One electron on the bare nuclei of CHClOS (SMILES O=C(S)Cl)

The 5 nuclei of CHClOS are fixed by this idealized Z-matrix, in bohr and degrees:
O1
C2 O1 2.3
S3 C2 3.35 O1 119
Cl4 C2 3.25 O1 127 S3 180
H5 S3 2.55 C2 94 O1 0
One nonrelativistic electron in ℝ³ has H = −½Δ − Σ Zᵢ/rᵢ in atomic units. We enclose the deepest levels of this ion, CHClOS⁴⁷⁺.

Bounds are rounded outwards (lower ones down, upper ones up). Percentages come from the printed numbers.

Near a nucleus Z, the other 4 attract by Φ + U₁ + U₂ + …, where the multipole Uₗ has the angular mean square (Mₗrˡ)²/(2l+1), so M₁ is the field. Its 1s level should be near e = −Z²/2 − Φ. Distances are shown rounded, but all sums use them unrounded.
S3: Φ = 8/4.90 + 6/3.35 + 17/5.54 + 1/2.55 ≈ 6.888, so e ≈ −134.888. The fields, 0.55 from Cl4, 0.53 from C2, 0.33 from O1 and 0.15 from H5, combine to M₁ = 1.30; M₂ = 0.257 and M₃ = 0.067.
Cl4: Φ = 8/4.98 + 6/3.25 + 16/5.54 + 1/7.34 ≈ 6.478, so e ≈ −150.978. The fields, 0.57 from C2, 0.52 from S3, 0.32 from O1 and 0.019 from H5, combine to M₁ = 1.33; M₂ = 0.284 and M₃ = 0.067.

Cutting space into disjoint balls and their exterior, with Neumann conditions, lowers every level. For a nucleus alone in a ball of radius d, the slopes of hydrogen's regular s and p solutions at Zd give floors, in units of Z²: Cl (d = 0.9) has its first two levels above −0.501×289 and −0.126×289; S (d = 0.9) has its first two levels above −0.501×256 and −0.127×256; O (d = 0.6) has no level under −0.509×64; C (d = 0.7) has no level under −0.522×36; H (d = 0.5) has no level under −3.056. In Cl4's ball the others attract by at most Σ Z/(distance − 0.9) ≈ 8/4.08 + 6/2.35 + 16/4.64 + 1/6.44, which rounds up to 8.2. The exterior's potential is harmonic, so it is lowest on some ball's surface. For each ball, here are that attraction, the floors under its first two levels, and the floor under the potential on its surface.
ball | others | first | second | surface
O1 | 11.4 | −44.0 | – | −24.8
C2 | 18.0 | −36.8 | – | −26.6
S3 | 8.8 | −137.1 | −41.4 | −26.6
Cl4 | 8.2 | −153.0 | −44.7 | −27.1
H5 | 13.8 | −16.9 | – | −15.8
So at most 2 levels lie under ρ = −44.7, set by Cl4's second level, and the ground energy is at least −153, against −1152 for the united atom. The balls tried give no ρ a full hartree above the 1s levels of C and O, so those aren't enclosed.

With that count, Temple's lower bound lies about σ²/(−44.7 − e) under the energy of a trial function with variance σ². A plain 1s has σ² ≈ M₁²/Z² + 9M₂²/2Z⁴ + 45M₃²/Z⁶. The factor 1 + Σ Uₗ(1/(lZ²) + r/((l+1)Z)), over l ≤ L, cancels those multipoles and gains about 9M₁²/4Z⁴ + 15M₂²/2Z⁶ + 525M₃²/8Z⁸.
S3: σ² ≈ 1.30²/256 + 0.257²/14564 + 0.067²/372827 ≈ 0.0066, and with every remainder bounded it is at most 0.0066, costing 0.0066/90.2 = 7.3×10⁻⁵. Polarizing gains 5.8×10⁻⁵ + 3.0×10⁻⁸ + 6.9×10⁻¹¹, and leaves σ² ≤ 5.0×10⁻⁶, 3.8×10⁻⁸, 2.4×10⁻⁸ for L = 1, 2, 3.
Cl4: σ² ≈ 1.33²/289 + 0.284²/18560 + 0.067²/536390 ≈ 0.0061, and with every remainder bounded it is at most 0.0062, costing 0.0062/106 = 5.8×10⁻⁵. Polarizing gains 4.8×10⁻⁵ + 2.5×10⁻⁸ + 4.2×10⁻¹¹, and leaves σ² ≤ 4.8×10⁻⁶, 2.6×10⁻⁸, 1.7×10⁻⁸ for L = 1, 2, 3.

Lehmann's method treats the 2 functions together: if (H−λ)(H−ρ) is negative on the span of m of them, m levels lie between λ and ρ. Terms between sites are bounded by Cauchy–Schwarz. This and Ritz's upper bounds take 0.2 s of interval arithmetic. The table has each level's enclosure without polarization, its widths before rounding as L grows, and the best enclosure.
level | near | L=0 | widths at L=1, 2, 3 | best | width/Φ
1 | Cl4 | [−150.977678, −150.977619] | 4×10⁻⁸, 2×10⁻¹⁰, 1×10⁻¹⁰ | [−150.977667484, −150.977667483] | 2×10⁻⁸%
2 | S3 | [−134.887923, −134.887849] | 5×10⁻⁸, 4×10⁻¹⁰, 2×10⁻¹⁰ | [−134.887907134, −134.887907133] | 1×10⁻⁸%

To more digits S3's e is in [−134.8878495, −134.8878494], so level 2 lies between 5.76×10⁻⁵ and 5.78×10⁻⁵ below it. The balls' −153 was 1.3% too low.